Sturmian bounds for H₆⁵⁺ as a piece of the body-centred cubic lattice

Nuclei 1–6, each of charge 1, are fixed at (0,2,1), (1,1,0), (1,1,2), (2,0,1), (2,2,1) and (2,2,3), in units of 3/√3. An electron in ℝ³, at distances r₁, …, r₆ from them, has H = −½Δ − 1/r₁ − … − 1/r₆ in atomic units. We enclose its ground energy E.

Bounds are rounded outwards (lower ones down, upper ones up), and the ratios Mv/v up for E's lower bound and down for its upper one. Gaps and percentages of −E come from the printed bounds.

The point group Cs makes the sites within {1,4} equivalent. The table gives the distances Rᵢⱼ, the potential of the other charges Zⱼ, and ⟨H⟩ (rounded up) in each nucleus's own 1s orbital. Distances, overlaps and matrices are shown rounded, but used unrounded.
site | to 1 | to 2 | to 3 | to 4 | to 5 | to 6 | Σ Zⱼ/Rᵢⱼ | 1s energy
1 | 0 | 3 | 3 | 4.90 | 3.46 | 4.90 | 1.36 | −1.85
2 | 3 | 0 | 3.46 | 3 | 3 | 5.74 | 1.46 | −1.95
3 | 3 | 3.46 | 0 | 3 | 3 | 3 | 1.62 | −2.10
5 | 3.46 | 3 | 3 | 3.46 | 0 | 3.46 | 1.53 | −2.02
6 | 4.90 | 5.74 | 3 | 4.90 | 3.46 | 0 | 1.20 | −1.69
Site 3 gives E ≤ −2.10, and merging all 6 units of charge gives E ≥ −18.

In the inner product of −½Δ + k²/2, k/rᵢ = Σₙ Pᵢₙ/n, where Pᵢₙ projects on the n² Sturmians of shell n about site i (hydrogen orbitals, all with exponent k). So H ≥ −k²/2 exactly when K = Σ ZᵢPᵢₙ/n is at most k (Birman–Schwinger). Past shell N, replacing 1/n by 1/(N+1) raises K and gives a lower bound on E, while replacing it by 0 gives an upper bound. As Σₙ Pᵢₙ = 1, either leaves a finite matrix.

For N = 1, K ≤ 3 + ½Σ ZᵢPᵢ₁, and that sum's nonzero eigenvalues are those of Mᵢⱼ = S(Rᵢⱼ)Zⱼ, with the overlap S(R) = (1+kR)e^(−kR). For a positive v, the top one lies between the least and greatest (Mv)ᵢ/vᵢ (Collatz–Wielandt). At k = 3.55, S(3) = 0.00028 and the rest are under 0.0005. With v = 1 the greatest ratio is 1.002. So K ≤ 3 + 1.002/2 ≤ 3.55, and E ≥ −6.30125.
For the upper bound, K ≥ Σ ZᵢPᵢ₁. At k = 1.3, S(3) = 0.099, S(3.46) = 0.061, S(4.90) = 0.013 and S(5.74) = 0.0048. Here are M, with its columns summed over equivalent sites, and a v:
M | 1,4 | 2 | 3 | 5 | 6 | v | Mv/v
1 | 1.013 | 0.099 | 0.099 | 0.061 | 0.013 | 3 | 1.366
2 | 0.198 | 1 | 0.061 | 0.099 | 0.005 | 4 | 1.311
3 | 0.198 | 0.061 | 1 | 0.099 | 0.099 | 4 | 1.358
5 | 0.122 | 0.099 | 0.099 | 1 | 0.061 | 4 | 1.320
6 | 0.025 | 0.005 | 0.099 | 0.061 | 1 | 2 | 1.367
So K reaches 1.311 ≥ 1.3, and E ≤ −0.845.

More shells, with k tuned, give these bounds in interval arithmetic. Only functions invariant under Cs are needed, as the ground state is positive.
N | functions | tail 6/(N+1) | lower | upper | gap/(−E) | time
1 | 5 | 3 | −6.13 | −0.87 | 230% | 20 ms
2 | 21 | 2 | −3.58 | −1.27 | 101% | 20 ms
3 | 54 | 3/2 | −2.65 | −1.71 | 41% | 20 ms
4 | 110 | 6/5 | −2.39 | −2.03 | 16% | 30 ms
6 | 315 | 6/7 | −2.310 | −2.256 | 2.4% | 80 ms
8 | 684 | 2/3 | −2.297 | −2.274 | 1.0% | 0.4 s
11 | 1650 | 1/2 | −2.2913 | −2.2831 | 0.36% | 2.7 s
From N = 6 to 11 the gap falls like N^−3.1. The upper bound passes site 3's −2.10 by N = 6. An uncertified Ritz calculation in 294 Gaussians gives −2.2881.

A cut only misprices the weight beyond it. Here, uncertified, are the N = 11 trial state's weights ⟨Pᵢₙ⟩ in percent, the Gaussians' ⟨1/rᵢ⟩ = −∂E/∂Zᵢ, and the same derivative of the N = 2 lower bound.
site | n=1 | 2 | 3 | 4 | 5 | 6 | 7 | n>7 | ⟨1/rᵢ⟩ | at N=2
1 | 4.1 | 10.1 | 23.5 | 33.0 | 20.7 | 4.0 | 1.0 | 3.6 | 0.386 | 1.12
2 | 8.0 | 14.8 | 25.7 | 28.5 | 14.7 | 3.4 | 1.8 | 3.1 | 0.447 | 1.24
3 | 24.6 | 26.6 | 24.6 | 16.2 | 4.6 | 0.9 | 1.0 | 1.5 | 0.655 | 1.36
5 | 14.7 | 21.4 | 28.3 | 23.7 | 7.3 | 1.1 | 1.4 | 2.1 | 0.543 | 1.21
6 | 0.8 | 3.3 | 12.2 | 27.3 | 30.8 | 15.8 | 4.1 | 5.7 | 0.293 | 0.957
So ⟨−½Δ⟩ ≈ −2.288 + 2×0.386 + 0.447 + 0.655 + 0.543 + 0.293 ≈ 0.42. Cutting only some sites from 8 shells to 2 drops the lower bound from −2.297 to −2.559 for {1,4} (11% of −E), −2.470 for {6} (7.6%), −2.404 for {2} (4.7%), −2.370 for {5} (3.2%) and −2.351 for {3} (2.4%).

Changing the charge of {2}, at N = 8:
charge | E
0.25 | [−2.019, −1.998]
0.5 | [−2.104, −2.083]
0.75 | [−2.194, −2.173]
1 | [−2.297, −2.274]
1.25 | [−2.439, −2.399]
1.5 | [−2.72, −2.58]
E is concave in it, with slope −⟨1/r₂⟩. So the chords from 1 to 0.25 and 1.25 prove 0.34 ≤ ⟨1/r₂⟩ ≤ 0.660.